A ring of 17 squares around 1/2 of a flux quantum

· A B C D ·
· E ○ F G ·
· H ○ ○ I J
· K L M N ·
O P Q · · ·

A flux f = 1/2 threads the hole ○, and the lettered unit squares are field-free, with Neumann walls. Bound the lowest eigenvalue λ₁ of the continuum magnetic Laplacian.

Bounds, including those on the difference between two levels, are rounded outwards (lower ones down, upper ones up). Gaps and that difference come from the printed bounds.

For an upper bound, let ψ have constant modulus, and let its phase change only across the strips from the hole to the outside: B, E, H and M of length 1; CF, FG, IJ and LQ of length 2. They cross at right angles in F, and add like resistors, to Σ1/length = 6, so λ₁ ≤ π²/(17×6) ≤ 0.0968.

From below, split ψ into its means on the squares and a remainder, which costs at least π². That gives 1/λ₁ ≤ 1/a + 1/π², where a is the lowest level of the squares' graph Laplacian, with the phase π on KL and PQ. Less 0.0468, that matrix has these Gaussian pivots:

square | neighbours | diagonal | pivot
A | B E | 1.9532 | 1.953
B | A C | 1.9532 | 1.441
C | B D F | 2.9532 | 2.259
D | C G | 1.9532 | 1.511
E | A H | 1.9532 | 1.187
F | C G | 1.9532 | 1.346
G | D F I | 2.9532 | 1.006
H | E K | 1.9532 | 1.025
I | G J N | 2.9532 | 1.896
J | I | 0.9532 | 0.426
K | H L P | 2.9532 | 1.905
L | K M Q | 2.9532 | 2.428
M | L N | 1.9532 | 1.541
N | I M | 1.9532 | 0.149
O | P | 0.9532 | 0.953
P | K O Q | 2.9532 | 1.215
Q | L P | 1.9532 | 0.00090

All 17 are positive, so a > 0.0468 and λ₁ ≥ 0.0465. On Crouzeix–Raviart triangles of diameter h:

h | edges | Liu's bound | linear Ritz | gap/Ritz | time
1 | 117 | 0.0514 | 0.0630 | 18% | 20 ms
1/2 | 438 | 0.0542 | 0.0589 | 8.0% | 40 ms
1/4 | 1692 | 0.0555 | 0.0574 | 3.3% | 70 ms
1/8 | 6648 | 0.05604 | 0.05677 | 1.3% | 0.3 s

Given Liu's bound on a higher level, Lehmann–Goerisch with quartic elements encloses two.

f | graph bound | given | λ₁ | λ₂ | strips' bound
1/12 | 0.00148 | λ₃ ≥ 0.349 | 0.001830 to 0.001831 | 0.1747 to 0.1748 | π²/3672 ≤ 0.00269
1/6 | 0.00596 | λ₃ ≥ 0.367 | 0.007295 to 0.007297 | 0.1569 to 0.1570 | π²/918 ≤ 0.0108
1/4 | 0.0132 | λ₃ ≥ 0.389 | 0.01630 to 0.01631 | 0.1340 to 0.1341 | π²/408 ≤ 0.0242
1/3 | 0.0233 | λ₃ ≥ 0.41 | 0.02867 to 0.02868 | 0.1100 to 0.1101 | 2π²/459 ≤ 0.0431
5/12 | 0.0358 | λ₃ ≥ 0.425 | 0.04387 to 0.04388 | 0.08731 to 0.08732 | 25π²/3672 ≤ 0.0672
1/2 | 0.0465 | λ₃ ≥ 0.431 | 0.05639 to 0.05640 | 0.07218 to 0.07220 | π²/102 ≤ 0.0968

At f = 1/2 they avoid crossing by 0.0157 to 0.0159, and the lower quartic state has these probabilities, in percent and uncertified:

   · <0.1  0.7  2.8  4.2    ·
   ·  0.9    ○  4.1  5.4    ·
   ·  3.7    ○    ○  7.5  8.1
   ·  7.4  8.6  9.1  8.9    ·
 9.9  9.3  9.4    ·    ·    ·